Choosing N-representability conditions beyond P, Q and G: 10 electrons in 8 orbitals of Cu(CH₃)O with its Cu–C bond stretched to 2.15 Å

Cu(CH₃)O, linear at the metal, with its Cu–C bond stretched from 1.90 to 2.15 Å. Its heavy atoms lie along y. Bond lengths in Å: C–H3 1.10; Cu–O 1.60. We keep 10 electrons in 8 atom-centred combinations of RHF/def2-SVP orbitals, and freeze the other 36. They are 1 = sp(C→H3), 2 = s(H3), 3 = d(Cu→O), 4 = p(O→Cu), 5 = px(O), 6 = pz(O), 7 = s(Cu), 8 = sp(C→Cu).

H = Σ h_pq E_pq + ½ Σ (pq|rs)(E_pq E_rs − δ_qr E_ps), where E_pq = a_p†a_q + b_p†b_q, and a and b annihilate up and down electrons. Our bounds are for this finite model, defined by these rounded integrals, with h_pq = h_qp, (pq|rs) = (qp|rs) = (rs|pq) and all others zero. Repulsion integrals under 3 were replaced by their mean field. All energies are in millihartree.
h11 = −2765, h22 = −2282, h33 = −3778, h44 = −4322, h55 = −4149, h66 = −4149, h77 = −2589, h88 = −2908, h12 = −404, h13 = 2, h14 = −1, h15 = −3, h16 = −5, h17 = −19, h18 = −154, h23 = 2, h24 = 4, h25 = 1, h26 = 2, h27 = −19, h28 = −64, h34 = 144, h37 = 110, h38 = 36, h47 = −73, h48 = −26, h78 = −110
(11|11) = 782, (11|22) = 490, (11|33) = 237, (11|44) = 140, (11|55) = 138, (11|66) = 138, (11|77) = 227, (11|88) = 550, (22|22) = 797, (22|33) = 188, (22|44) = 124, (22|55) = 123, (22|66) = 123, (22|77) = 186, (22|88) = 342, (33|33) = 1051, (33|44) = 368, (33|55) = 330, (33|66) = 330, (33|77) = 387, (33|88) = 309, (44|44) = 817, (44|55) = 709, (44|66) = 709, (44|77) = 267, (44|88) = 174, (55|55) = 758, (55|66) = 684, (55|77) = 261, (55|88) = 171, (66|66) = 758, (66|77) = 261, (66|88) = 171, (77|77) = 297, (77|88) = 268, (88|88) = 601
(12|12) = 15, (17|17) = 3, (18|18) = 51, (28|28) = 6, (34|34) = 6, (37|37) = 13, (38|38) = 5, (45|45) = 40, (46|46) = 40, (47|47) = 5, (56|56) = 37, (57|57) = 6, (67|67) = 6, (78|78) = 13
(11|12) = 3, (11|16) = −3, (11|17) = 11, (11|18) = 20, (11|28) = 5, (11|37) = −10, (11|38) = −9, (11|48) = 3, (11|78) = −7, (22|12) = 25, (22|17) = 10, (22|18) = 15, (22|27) = −7, (22|28) = −21, (22|37) = −4, (22|38) = −4, (22|78) = 5, (33|13) = 7, (33|17) = −4, (33|18) = 13, (33|23) = 4, (33|27) = −3, (33|28) = 9, (33|34) = 19, (33|37) = −75, (33|38) = 38, (33|47) = 14, (33|78) = 20, (44|18) = 4, (44|27) = −3, (44|28) = 5, (44|34) = −11, (44|37) = −15, (44|38) = 10, (44|47) = −14, (44|48) = 12, (44|78) = −20, (55|18) = 4, (55|27) = −3, (55|28) = 4, (55|34) = −7, (55|37) = −11, (55|38) = 8, (55|47) = −10, (55|48) = 8, (55|78) = −19, (66|18) = 4, (66|27) = −3, (66|28) = 5, (66|34) = −7, (66|37) = −11, (66|38) = 8, (66|47) = −10, (66|48) = 8, (66|78) = −19, (77|18) = 9, (77|28) = 8, (77|37) = −8, (77|47) = 5, (77|78) = 15, (88|12) = −15, (88|17) = 3, (88|18) = 25, (88|28) = 16, (88|34) = 3, (88|37) = −18, (88|38) = −17, (88|48) = 4, (88|78) = 11
(12|18) = 5, (12|28) = −3, (17|18) = −3, (18|78) = 3, (37|78) = −3, (38|78) = −3, (47|48) = −3, (57|58) = −3, (67|68) = −3

How cheaply can we bound the energy E of the lowest singlet to within 0.5? The variational 2-RDM (two-electron reduced density matrix) lower bound, or bootstrap, is a semidefinite program. Its unknowns are the one- and two-body moments (expectation values), and it minimizes ⟨H⟩ under conditions that the true state meets. The moments that it finds, the minimizer, need not be those of any state. They can be taken real, and averaged over spin rotations. We start with the sum rules ⟨N⟩ = 10, ⟨E_pq N⟩ = 10⟨E_pq⟩ and ⟨S²⟩ = 0, and with ⟨O†O⟩ ≥ 0 for every O that removes two electrons (the P condition), adds two (Q) or moves one (G). At each step we try further conditions, going on to larger ones, up to a limit, if none gains much. We shortlist them by their results, and from that list keep the cheapest that meets the target, or else the cheapest that gains at least nine tenths as much as the best.

For orbital 1, say, α1 = a1†a1, β1 = b1†b1, α1′ = 1 − α1, n1 = E11, m1 = 2 − n1, q1 = n1 − 1, S1 is its spin, and z1 and s1 project on zero and single occupation. A configuration lists the number of electrons in each orbital. The upper bound comes from a trial state, here the lowest singlet eigenvector, at −21108.02. Its main configurations, with their weights rounded down, are 11121202 20.6%, 11121211 17.0%, 20121211 8.2%, 20121202 8.0%, 02121202 6.4%, 02121211 4.1%. Numbers are computed in floating point unless they are called proved. Proved bounds are rounded outwards. Unproved energies and gains can be off by 1 in their last digit, as we round them so that they add up. Working uses the printed numbers, an expectation value given without working uses the unrounded moments, and a 0 may be a small number rounded.

Step 1. P, Q and G give −21121.12, which leaves a gap of 13.10. We show a few of the moments, rounded, in units of 10⁻³. We mostly pick ones that differ a lot from the trial state's, or that a test below depends on.
moment | meaning | trial state | minimizer
q5 | excess electrons in px(O) | 127 | 557
s2 | s(H3) singly occupied | 583 | 589
s5 | px(O) singly occupied | 873 | 439
m4q5 | holes in p(O→Cu) times excess electrons in px(O) | 26 | 340
q1q8 | excess electrons in sp(C→H3) times excess electrons in sp(C→Cu) | 14 | 4
q5m6 | excess electrons in px(O) times holes in pz(O) | 127 | 360
E34 | an electron from p(O→Cu) to d(Cu→O) | −340 | −422
Against the trial state, the minimizer changes the terms of H that move no electrons by −4.1. Among the others, it saves most on moving an electron from p(O→Cu) to d(Cu→O) (−21.2).

Erdahl's T2 condition is ⟨O†O + OO†⟩ ≥ 0 for any sum O of products of a creator followed by two annihilators. The three-body terms cancel. The negative eigenvalues of the whole T2 matrix, over spin orbitals, add up to −1066 in those units, with most weight on products of the orbitals 4†78 (4%), 4†34 (3%), 3†78 (2%) and 7†37 (2%).

To find the numbered tests, we scan thousands of simple inequalities at the minimizer, and pick a few that it breaks, favouring short ones with a large estimated gain. For contrast, we sometimes add one that it meets.

(1) X = α1 + β1 + α2 + β2 + β8 − 2 takes integer values, so X(X − 1) ≥ 0.
⟨½X(X − 1)⟩ = ⟨3 − 2 α1 − 2 β1 − 2 α2 − 2 β2 − 2 β8 + α1β1 + α1α2 + β1α2 + α1β2 + β1β2 + α1β8 + β1β8 + α2β2 + α2β8 + β2β8⟩ = −2, which is impossible. The trial state gives 0.3.

(2) X = m4 + m6 − q5, or 5 less the electrons in p(O→Cu), px(O) and pz(O), takes integer values, so X² ≥ X.
⟨X⟩ = ⟨m4 + m6 − q5⟩ = 443 + 360 − 557 = 246
⟨X²⟩ = ⟨1 + m4 + m6 + 2 z4 − s5 + 2 z6 − 2 m4q5 + 2 m4m6 − 2 q5m6⟩ = 1000 + 443 + 360 + 2(39) − 439 + 2(2) − 2(340) + 2(82) − 2(360) = 210
⟨½X(X − 1)⟩ = ½(210) − ½(246) = −18, which is impossible. The trial state gives 3.6. Mixing in 18/21.6 ≈ 83% of the trial state would repair it, so alone it can close at most that much of the gap.

T2′ extends T2 by letting each of its two squares add its own single annihilators, on any of the same orbitals, to O. Braces limit O to some orbitals. Three sets in braces give the orbitals for each of O's three factors. Doublet or quartet limits O to that spin. We can ask that a few orbitals have a positive reduced density matrix, with only the electron numbers and spins that the other orbitals can complete. Its higher moments are new unknowns, shared with any other condition on those orbitals.
A condition's cost is its number of Lagrange multipliers: one for an equation or inequality, and r(r + 1)/2 for each spin block with r rows, which makes 6304 for P, Q and G. Its least eigenvalue is that of its matrix at the current minimizer, in the moments' units, with a row for each distinct product of operators. Its gain is the rise in the bound when we add it and solve again. A density matrix has a row for each allowed state. Higher moments are chosen to make the least eigenvalue as large as possible, even where kept conditions share them.
To search for good orbitals for a type of condition, we estimate the gains of many choices, solve with up to three of the most promising, and list the best. Other candidates may just take the orbitals of a numbered test. In all we solve with 14 conditions, and list 9.
condition | cost | least eigenvalue | gain
(1) alone | 1 | – | 0.45
(2) alone | 1 | – | 1.87
(2) for every choice of orbitals | 56 | – | 1.87
T2′ on {1,2} | 81 | 0.24 | 0.00
density matrix of {3,4,8} | 105 | −1.3 | 1.41
(1) for every choice of orbitals | 168 | – | 0.45
quartet T2 on {3,4,7,8} | 300 | −14 | 3.11
T2′ on {3,7}†{3,4,8}{3,4,8} | 372 | −8.6 | 1.62
doublet T2 on {4,7,8}†{3,4}{3,4,7,8} | 666 | −13 | 1.35
We keep quartet T2 on {3,4,7,8}, and the gap falls to 9.99.

Step 2. The unit is now 10⁻⁴.
moment | meaning | trial state | minimizer
q5 | excess electrons in px(O) | 1268 | 5637
s5 | px(O) singly occupied | 8732 | 4333
q3q7 | excess electrons in d(Cu→O) times excess electrons in s(Cu) | −785 | −1019
S1·S8 | spin correlation of sp(C→H3) and sp(C→Cu) | 76 | 215
E34 | an electron from p(O→Cu) to d(Cu→O) | −3402 | −4029

T1 is like T2, but for products of three annihilators. The negative eigenvalues of T1 add up to −1813, led by 378 (10%), 128 (8%), 126 (6%) and 123 (5%). Those of T2 add up to −7875, led by 4†12 (3%), 7†12 (2%), 3†12 (2%) and 6†78 (1%).

(3) This tests the spins and occupations of sp(C→H3), s(H3) and sp(C→Cu) with the T1 operators u = a1a2b8 and v = a1b2a8, writing (u,v) for ⟨u†v + vu†⟩.
(u,u) = ⟨α1α2β8 + α1′α2′β8′⟩ = ⟨1 − α1 − α2 − β8 + α1α2 + α1β8 + α2β8⟩ = 10000 − 5428 − 4557 − 7388 + 6 + 3841 + 3510 = −16, which is already impossible
(v,v) = ⟨α1β2α8 + α1′β2′α8′⟩ = ⟨1 − α1 − β2 − α8 + α1β2 + α1α8 + β2α8⟩ = 10000 − 5428 − 4557 − 7388 + 2923 + 3985 + 3510 = 3045
(u,v) = ⟨−a2†b8†b2a8⟩ = −130
For O = 18u + v, (O,O) = 324(−16) + 3045 + 36(−130) = −6819, which is impossible. The trial state gives 2192.

(4) X = q3 + q7 + q8, the electrons in d(Cu→O), s(Cu) and sp(C→Cu) less 3, takes integer values, so X² ≥ X.
⟨X⟩ = ⟨q3 + q7 + q8⟩ = 1667 + (−4055) + 4777 = 2389
⟨X²⟩ = ⟨3 − s3 − s7 − s8 + 2 q3q7 + 2 q3q8 + 2 q7q8⟩ = 30000 − 8195 − 4884 − 4618 + 2(−1019) + 2(568) + 2(−4649) = 2103
⟨½X(X − 1)⟩ = ½(2103) − ½(2389) = −143, which is impossible. The trial state gives 41.

(5) W = 5 S3·S5 − 3 S5·S8 vanishes unless px(O) has an unpaired electron. If only orbital 3 has one too, W ≥ −15/4, and if only 8 has, W ≥ −¾. If both have, W is ½ in the quartet and −4 or 3 in the doublets. So W ≥ −4 s5.
⟨4 s5 + 5 S3·S5 − 3 S5·S8⟩ = 4(4333) + 5(−2551) − 3(173) = 4058, so it holds. The trial state gives 7386.

We solve with 22 conditions, and list 12. From a long list like this one we also drop some at random, but never the best of all.
condition | cost | least eigenvalue | gain
(2) alone | 1 | – | 1.33
T1 on {1}{2}{8} | 4 | −32 | 0.59
(4) for every choice of orbitals | 56 | – | 0.94
density matrix of {1,2,8} | 105 | −3.1 | 1.05
T2′ on {2,3,4,8}†{1}{2} | 181 | −37 | 0.36
quartet T2 on {1,2,7,8} | 300 | −20 | 0.36
(3) for every choice of orbitals | 336 | – | 0.43
doublet T2 on {1,2,7,8}†{1,2}{1,2,8} | 528 | −40 | 0.41
T1 on {3,8}{2,3,4,7}{2,4,7,8} | 573 | −78 | 1.63
T1 on {2,3,4,7,8} | 875 | −83 | 1.83
density matrix of {3,4,7,8} | 902 | −2.5 | 4.78
T2 on {1,2,3,4,6,7,8}†{1,2}{1,8} | 1456 | −45 | 1.11
We keep the density matrix of {3,4,7,8}, and the gap falls to 5.21.

Step 3.
moment | meaning | trial state | minimizer
q5 | excess electrons in px(O) | 1268 | 5126
s5 | px(O) singly occupied | 8732 | 4858
S1·S8 | spin correlation of sp(C→H3) and sp(C→Cu) | 76 | 187
E34 | an electron from p(O→Cu) to d(Cu→O) | −3402 | −3774
E87 | an electron from s(Cu) to sp(C→Cu) | 7886 | 7740

The negative eigenvalues of T1 add up to −1235, led by 128 (10%), 126 (9%), 123 (6%) and 378 (5%). Those of T2 add up to −6660, led by 4†12 (3%), 3†12 (2%), 7†12 (2%) and 1†12 (1%).

(6) This tests the amplitude for moving an electron from s(Cu) to sp(C→Cu) with the T1 operators u = a1a2b8, v = a1a2b7 and w = b1a2a7.
(u,u) = ⟨α1α2β8 + α1′α2′β8′⟩ = ⟨1 − α1 − α2 − β8 + α1α2 + α1β8 + α2β8⟩ = −10, which is already impossible
(v,v) = ⟨α1α2β7 + α1′α2′β7′⟩ = ⟨1 − α1 − α2 − β7 + α1α2 + α1β7 + α2β7⟩ = 18
(w,w) = ⟨β1α2α7 + β1′α2′α7′⟩ = ⟨1 − β1 − α2 − α7 + β1α2 + β1α7 + α2α7⟩ = 3025
(u,v) = ⟨−b8†b7 + b8†b7α1 + b8†b7α2⟩ = −19
(u,w) = ⟨−a1†b8†b1a7⟩ = −70
(v,w) = ⟨−a1†b7†b1a7⟩ = −100
For O = 20u + 11v + w, (O,O) = 400(−10) + 121(18) + 3025 + 440(−19) + 40(−70) + 22(−100) = −12157, which is impossible. The trial state gives 2770. So alone it can close at most 12157/14927 ≈ 81% of the gap.

(7) X = α1 + α2 + β8 − 1 takes integer values, so X(X − 1) ≥ 0.
⟨½X(X − 1)⟩ = ⟨1 − α1 − α2 − β8 + α1α2 + α1β8 + α2β8⟩ = 10000 − 5420 − 4566 − 7463 + 8 + 3894 + 3537 = −10, which is impossible. The trial state gives 3.6.

We solve with 12 conditions, and list 8.
condition | cost | least eigenvalue | gain
(6) alone | 1 | – | 0.41
(6) with any coefficients | 6 | −24 | 0.41
(7) for every choice of orbitals | 168 | – | 0.10
T1 on {2,8}{1,2,8}{1,3,7,8} | 328 | −40 | 1.00
density matrix of {1,2,7,8} | 902 | −0.98 | 1.78
quartet T2 on {1,2,3,4,8} | 1275 | −33 | 0.51
T2′ on {1,2,4,7,8}†{1,2}{1,2,8} | 1395 | −32 | 0.69
doublet T2 on {1,2,3,7,8}†{1,2}{2,3,8} | 1540 | −33 | 0.33
We keep the density matrix of {1,2,7,8}, and the gap falls to 3.43.

Step 4.
moment | meaning | trial state | minimizer
q5 | excess electrons in px(O) | 1268 | 4846
s5 | px(O) singly occupied | 8732 | 5138
q2m4 | excess electrons in s(H3) times holes in p(O→Cu) | −128 | −253
S1·S4 | spin correlation of sp(C→H3) and p(O→Cu) | −10 | −27
E34 | an electron from p(O→Cu) to d(Cu→O) | −3402 | −3742
Against the trial state, the minimizer changes the terms of H that move no electrons by +0.5. Among the others, it saves most on moving an electron from p(O→Cu) to d(Cu→O) (−8.8).

The negative eigenvalues of T1 add up to −736, led by 123 (9%), 126 (7%), 127 (6%) and 125 (6%). Those of T2 add up to −4114, led by 4†12 (4%), 3†12 (3%), 5†35 (2%) and 3†78 (2%).

(8) X = α1 + α2 + β4′ − 1 takes integer values, so X(X − 1) ≥ 0.
⟨½X(X − 1)⟩ = ⟨1 − α1 − α2 − β4′ + α1α2 + α1β4′ + α2β4′⟩ = 10000 − 5431 − 4564 − 1485 + 12 + 773 + 679 = −16, which is impossible. The trial state gives 2.4.

We solve with 28 conditions, and list 12.
condition | cost | least eigenvalue | gain
(8) alone | 1 | – | 0.22
(8) for every choice of orbitals | 168 | – | 0.22
T1 on {2,8}{1,2,8}{1,3,7,8} | 328 | −11 | 0.05
density matrices of {1,2,3}, {1,2,4}, {1,2,5} and {1,2,6} | 420 | −1.4 | 0.30
T2′ on {1,2,4} | 606 | −17 | 0.22
density matrix of {1,2,4,7} | 902 | −0.59 | 0.42
T1 on {2,7}{1,2,8}{1,3,4,7,8} | 925 | −25 | 0.26
quartet T2 on {1,2,3,4,7,8}†{1,3,4,6,7,8}{2,3,4,6,7,8} | 8001 | −39 | 0.86
T2′ on {3,4,5,6,7} | 10455 | −12 | 0.74
all of T1 | 15792 | −45 | 0.90
T2′ on {1,2,3,4,7,8} | 30201 | −77 | 2.43
T2′ on {1,2,3,4,6,7,8}†{1,2,3,4,7}{1,2,3,4,7,8} | 39235 | −85 | 2.48
The last addition has cut the gain of T1 on {2,8}{1,2,8}{1,3,7,8} from 1.00 to 0.05. We keep T2′ on {1,2,3,4,7,8}, and the gap falls to 1.00.

Step 5. The unit is now 10⁻⁵.
moment | meaning | trial state | minimizer
q5 | excess electrons in px(O) | 12682 | 45845
s5 | px(O) singly occupied | 87316 | 54036
q1q8 | excess electrons in sp(C→H3) times excess electrons in sp(C→Cu) | 1413 | 1207
S2·S8 | spin correlation of s(H3) and sp(C→Cu) | −804 | −949
E34 | an electron from p(O→Cu) to d(Cu→O) | −34023 | −35068

The negative eigenvalues of T2 add up to −21368, led by 6†12 (4%), 3†12 (3%), 5†12 (3%) and 5†35 (3%).

(9) This tests the amplitude for moving two electrons from pz(O) and s(Cu) to sp(C→H3) and sp(C→Cu) with the T1 operators u = a1a2a8 and v = a2a6a7.
(u,u) = ⟨α1α2α8 + α1′α2′α8′⟩ = ⟨1 − α1 − α2 − α8 + α1α2 + α1α8 + α2α8⟩ = 100000 − 54384 − 45635 − 74786 + 65 + 40184 + 34561 = 5
(v,v) = ⟨α2α6α7 + α2′α6′α7′⟩ = ⟨α6′ − α2α6′ + α2α7 − α6′α7⟩ = 21431 − 9816 + 12700 − 7828 = 16487
(u,v) = ⟨−a1†a8†a7a6⟩ = −688
For O = 20u + v, (O,O) = 400(5) + 16487 + 40(−688) = −9033, which is impossible. The trial state gives 10337.

We solve with 6 conditions, and list 5.
condition | cost | least eigenvalue | gain
(9) with any coefficients | 3 | −24 | 0.01
density matrix of {1,2,5,6} | 902 | −4.5 | 0.16
quartet T2 on {1,2,4,5,6,7,8} | 10878 | −123 | 0.20
T2′ on {1,2,4,5,6,8} | 30201 | −239 | 0.24
T2′ on {1,2,3,4,6,7,8}†{1,2,3,4,7}{1,2,3,4,7,8} | 39235 | −316 | 0.19
We keep T2′ on {1,2,4,5,6,8}, and the gap falls to 0.76.

Step 6. The unit is now 10⁻⁴.
moment | meaning | trial state | minimizer
q5 | excess electrons in px(O) | 1268 | 4907
s5 | px(O) singly occupied | 8732 | 5082
S3·S6 | spin correlation of d(Cu→O) and pz(O) | −783 | −2782
E34 | an electron from p(O→Cu) to d(Cu→O) | −3402 | −3492
E73 | an electron from d(Cu→O) to s(Cu) | −164 | −160

The negative eigenvalues of T1 add up to −300, led by 127 (10%), 126 (10%), 378 (9%) and 128 (6%). Those of T2 add up to −1876, led by 3†12 (3%), 3†78 (3%), 5†12 (2%) and 7†12 (2%).

(10) The spin of px(O) can't pair fully with d(Cu→O) and sp(C→Cu) at once. They have spin j ≤ 1, and its product with a spin ½ is at least −(j + 1)/2. So S5·(S3 + S8) ≥ −s5.
⟨s5 + S3·S5 + S5·S8⟩ = 5082 + (−3200) + 172 = 2054, so it holds. The trial state gives 3544.

condition | cost | least eigenvalue | gain
quartet T2 on {1,2,4,5,6,7,8} | 10878 | −7.0 | 0.02
all of T1 | 15792 | −31 | 0.15
doublet T2 on {1,2,3,5,6,7,8}†{1,2,3}{1,2,3,6,7,8} | 17955 | −19 | 0.01
T2′ on {1,2,3,4,5,6,7,8}†{2,3,7,8}{1,3,4,6,7,8} | 64396 | −39 | 0.15
We keep all of T1, and the gap falls to 0.61.

In one more step we solve with 4 conditions, but the one that we would keep narrows the gap by only 8%. We stop without it.

These six additions cost 78298, and fall short of the target. Leaving out each addition in turn would lose 0.00, 0.25, 0.01, 1.71, 0.02 and 0.15. For comparison, P, Q and G would leave 6.59 with all of T1 at a cost of 15792, or 0.52 with all of T2′ at a cost of 164856.

For the conditions that we kept, the Lagrange multipliers write H as a constant plus terms with nonnegative expectation values (a sum-of-squares certificate, too long to print). Rounding them and the trial state, checking in exact arithmetic and rounding the result outwards proves −21108.63 ≤ E ≤ −21108.01.
Evaluating the certificate in the trial state shows where the remaining gap is, rounded so as to add up: 0.03 in P, 0.06 in Q, 0.05 in G, 0.07 in the density matrix of {3,4,7,8}, 0.02 in the density matrix of {1,2,7,8}, 0.24 in T2′ on {1,2,3,4,7,8}, 0.02 in T2′ on {1,2,4,5,6,8} and 0.12 in all of T1. The other condition has under 0.01.